A one-dimensional cluster A₂BC with contact forces

The real line holds two bosons A of mass 1, one particle B of mass 1 and one particle C of mass 9. H = Σpᵢ²/2mᵢ + Σgᵢⱼδ(xᵢ − xⱼ) over six pairs (ħ = 1), where g(AA) = −1, g(AB) = −1, g(AC) = 0 and g(BC) = −3. Is A₂BC stable, and where is the bottom E of its spectrum?

Decimal bounds, including those on the margin of stability, are rounded outwards (lower ones down, upper ones up). Percentages come from the printed bounds.

A pair of reduced mass μ has the cusp exp(−κ|x|), with κ = −μg: κ(AA) = 1 × 1/2 = 1/2, κ(AB) = 1 × 1/2 = 1/2, κ(AC) = 0 × 9/10 = 0 and κ(BC) = 3 × 9/10 = 27/10. So A₂ is bound at −½ × 1/2 × 1 = −1/4, AB is bound at −½ × 1/2 × 1 = −1/4 and BC is bound at −½ × 27/10 × 3 = −81/20.

Hall–Post: the internal kinetic energy is the sum of the pairs' relative ones with weights (mᵢ + mⱼ)/12, and each weight divides that pair's energy. That gives E ≥ −(1/4)/(1/6) − 2 × (1/4)/(1/6) − (81/20)/(5/6) = −234/25 = −9.3600.

Barta: E is at least the least Hψ/ψ of any positive ψ. The product ψ of the six cusps cancels every δ, and decays in each gap at the rate a = Σκ of the pairs spanning it. With vᵢ = −∂ᵢ ln ψ/mᵢ, the six orderings up to reflection have
ordering | a | v | Hψ/ψ = −Σ½mv² | probability, rounded to sum to 1
AABC | 1, 1, 27/10 | −1, 0, −17/10, 3/10 | −1/2 − 289/200 − 81/200 = −47/20 | 0.3333
AACB | 1, 1, 37/10 | −1, 0, −3/10, 37/10 | −1/2 − 81/200 − 1369/200 = −31/4 | 0.2432
ABAC | 1, 37/10, 27/10 | −1, −27/10, 1, 3/10 | −1/2 − 729/200 − 1/2 − 81/200 = −101/20 | 0.0901
ABCA | 1, 37/10, 1 | −1, −27/10, 3/10, 1 | −1/2 − 729/200 − 81/200 − 1/2 = −101/20 | 0.2432
ACAB | 1, 37/10, 37/10 | −1, −3/10, 0, 37/10 | −1/2 − 81/200 − 1369/200 = −31/4 | 0.0658
BAAC | 37/10, 37/10, 27/10 | −37/10, 0, 1, 3/10 | −1369/200 − 1/2 − 81/200 = −31/4 | 0.0244
The least value, in AACB, ACAB and BAAC, proves E ≥ −31/4 = −7.7500. The probabilities go as 1/Πa, and averaging with their unrounded values gives E ≤ −101/20 = −5.0500.

The v need not be a gradient. Squaring ∂ᵢ + mᵢvᵢ proves E ≥ −max Σ½mv² whenever the separation speeds of two neighbours, before and after their exchange, add up to at least −2g: 2 for AA, 2 for AB, 0 for AC and 6 for BC. The optimum rounds to this, with v reversed and negated in mirror images.
ordering | v | Σ½mv²
AABC | −1.69, −0.69, −2.27, 0.52 | 5.45935
AACB | −1.19, −0.19, −0.18, 3.03 | 5.46235
ABAC | −1.54, −2.54, 1.04, 0.34 | 5.4726
ABCA | −1.33, −2.67, 0.33, 1.03 | 5.4694
ACAB | −0.89, −0.22, −0.23, 3.11 | 5.47635
BAAC | −3.08, −0.08, 0.92, 0.25 | 5.45085
In ABCA, for instance, AB has −1.34 + 3.34 = 2 with BACA, BC has 3 + 3 = 6 with ACBA and CA has 0.7 − 0.7 = 0 with ABAC. Hence E ≥ −5.47635.

For an upper bound, let the rate in a gap depend freely on the two groups that it separates: a = 1.2 for A–ABC, 3.3 for B–A₂C, 3.5 for C–A₂B, 1.5 for A₂–BC and 3.8 for AB–AC.
ordering | probability | v | Σ½mv² | contacts Σga
AABC | 0.2399 | −1.2, −0.3, −2, 7/18 | 3.446 | −1.2 − 1.5 − 10.5 = −13.2
AACB | 0.2544 | −1.2, −0.3, −0.2, 3.3 | 6.390 | −1.2 − 9.9 = −11.1
ABAC | 0.0947 | −1.2, −2.6, 0.3, 7/18 | 4.826 | −1.2 − 3.8 = −5
ABCA | 0.2762 | −1.2, −2.6, 13/45, 1.2 | 5.196 | −1.2 − 11.4 = −12.6
ACAB | 0.1004 | −1.2, −13/45, 0.5, 3.3 | 6.666 | −3.3
BAAC | 0.0344 | −3.3, −0.5, 0.3, 7/18 | 6.296 | −3.3 − 3.8 = −7.1
The unrounded entries give E ≤ −5.2892, and sums of 3, 8 and 24 such functions, with identical particles told apart and then symmetrized, give −5.3220, −5.3510 and −5.3580 (1.4 s).

Against E ≤ −5.3580, relative gaps are 75% for Hall–Post, 45% for Barta and 2.0% for the unrounded v, whose bound is −5.4662 (20 ms). Uncertified, the optimum's multipliers (and the trial state) give probability 0.295 (0.297) to ABCA, 0.261 (0.256) to AACB and 0.170 (0.208) to AABC, the trial state's three likeliest orderings, while ⟨δ⟩ is 0.76 (0.75) for AA, 0.95 (0.86) for AB, 0.78 (0.82) for AC and 2.76 (2.75) for BC.

The same bound on the fragments gives thresholds of at least −4.4737 for A + ABC, −43/10 for A₂ + BC, −1 for C + A₂B, at least −0.2501 for B + A₂C and −1/4 for AB + AC. So A₂BC is stable, by at least 0.8843, or about 17% of |E|.